Closed-form bounds for a C₁₄H₁₄ hydrocarbon with one hexagon in the Hubbard model

The molecule is C₁₄H₁₄, with the SMILES C=CC(C=C)=C1C=CC(=C)C(C=C)=C1. Its 14 carbons, numbered in that order, have one π orbital each, and the 14 bonds are 1–2–3–4–5, 6–7–8–9–10, 11–12–13, 3–6, 6–14, 9–11 and 11–14. The Hamiltonian is H = −t Σ hᵢⱼ + U Σ nᵢ↑nᵢ↓, where hᵢⱼ = Σσ (c†ᵢσ cⱼσ + h.c.) hops along a bond. Here t = 1 and U = 8, so energies are in units of t.

We bracket E₀, the lowest energy of this finite lattice model with 14 π electrons, from the bond graph and its spectrum. Working figures are rounded, while bounds come from interval arithmetic.

Bounds are rounded outwards (lower ones down, upper ones up), and working figures to the nearest. Gaps and percentages come from the printed bounds, and a percentage after “at least” is rounded down.

The graph is bipartite, with the seven atoms 1, 3, 5, 7, 9, 12 and 14 on one sublattice and seven on the other, so by Lieb's theorem the ground state has spin 0. Its adjacency matrix A has no zero eigenvalues, and the eigenvalues are ±x, where y = x² solves y⁷ − 14y⁶ + 73y⁵ − 181y⁴ + 227y³ − 138y² + 33y − 1 = 0. So x = 2.32803, 1.92576, 1.37840, 1.18661, 1, 0.72696 and 0.18759. Dropping the repulsion gives E₀ ≥ −2Σx ≥ −17.467.

Langer and Mattis's bound splits H − 28 by spin, into two copies of Tσ + 2Σsᵢ(nᵢσ − ½), where Tσ is one spin's hopping and sᵢ = 2nᵢ,−σ − 1 = ±1 is conserved. With s the diagonal matrix of those signs, each is at least −½tr√(A² + 4 − 2(As + sA)). Changing sign on one sublattice reverses only the last term, so by concavity it can be dropped:
E₀ ≥ 28 − tr√(A² + 4) ≈ 28 − 2(3.0692 + 2.7764 + 2.4290 + 2.3255 + 2.2361 + 2.1280 + 2.0088) = −5.9460, and the certified bound is E₀ ≥ −5.946.

Counting closed walks avoids the eigenvalues. From tr A² = 28, Jensen's inequality gives E₀ ≥ 28 − 14√(2 + 4) ≥ −6.293. The graph has 14 bonds, 18 two-bond paths, 23 three-bond paths, four three-armed stars and one 6-cycle, so tr A⁴ = 2×14 + 4×18 = 100 and tr A⁶ = 2×14 + 12×18 + 6×23 + 12×4 + 12×1 = 442. The Gauss rule with these moments of y = x² has nodes at the roots of 14y² − 77y + 54, 0.825 and 4.675, with weights 9.727 and 4.273. It can only overestimate √(y + 4), whose fourth derivative is negative, so E₀ ≥ −5.952, which recovers 98% of the 0.347 that Jensen lost.

For upper bounds, let the two spins fill the negative levels of −A with opposite staggered potentials ±Δ. At Δ = 3.8, with ω = √(x² + Δ²), each eigenvalue ±x contributes −x²/ω to the hopping energy and Δ/ω to the total staggered moment.

x | eigenvalues | ω | x²/ω | Δ/ω
2.32803 | 2 | 4.4564 | 1.2162 | 0.8527
1.92576 | 2 | 4.2601 | 0.8705 | 0.8920
1.37840 | 2 | 4.0423 | 0.4700 | 0.9401
1.18661 | 2 | 3.9810 | 0.3537 | 0.9545
1.00000 | 2 | 3.9294 | 0.2545 | 0.9671
0.72696 | 2 | 3.8689 | 0.1366 | 0.9822
0.18759 | 2 | 3.8046 | 0.0092 | 0.9988

The hopping energy is −6.6214, and the moment per atom is m = 0.94106. Each atom's double occupancy is (1 − mᵢ²)/4, and uneven moments only lower the total, so this spin-density wave's repulsion is at most 28(1 − m²) ≈ 3.2034, and E₀ ≤ −3.417. A self-consistent unrestricted determinant reaches −3.431, with |n↑ − n↓| = 0.97 (1, 5, 10, 13), 0.94 (2, 4, 7, 8, 12, 14) and 0.91 (3, 6, 9, 11) on the atoms in brackets.

A product of singlets puts the six-electron ground state on the hexagon {6, 7, 8, 9, 11, 14} (at most −2.0481) and the two-electron one on 2–3, 4–5 and 12–13 (4 − √20 = −0.4721 each), and leaves one electron on each of atoms 1 and 10. The other five bonds average to zero, so E₀ ≤ −3.464.

With the product of singlets, −5.946 ≤ E₀ ≤ −3.464, a gap of 72% of that state's binding energy from separate atoms. A matrix-product state of bond dimension 200 reaches −4.565, so at least 44% of that gap is on the upper side. Redoing the closed-form constructions at other U, with Δ retuned (to 0, the free determinant, for U ≤ 1), gives:

U | E₀ ≥ | ≤ spin-density wave | ≤ product of singlets | gap to the best of these
0.5 | −15.869 | −15.716 | −12.571 | 0.97%
1 | −14.518 | −13.966 | −11.285 | 4.0%
2 | −12.319 | −10.610 | −9.117 | 16%
4 | −9.253 | −6.417 | −6.153 | 44%
16 | −3.328 | −1.739 | −1.798 | 85%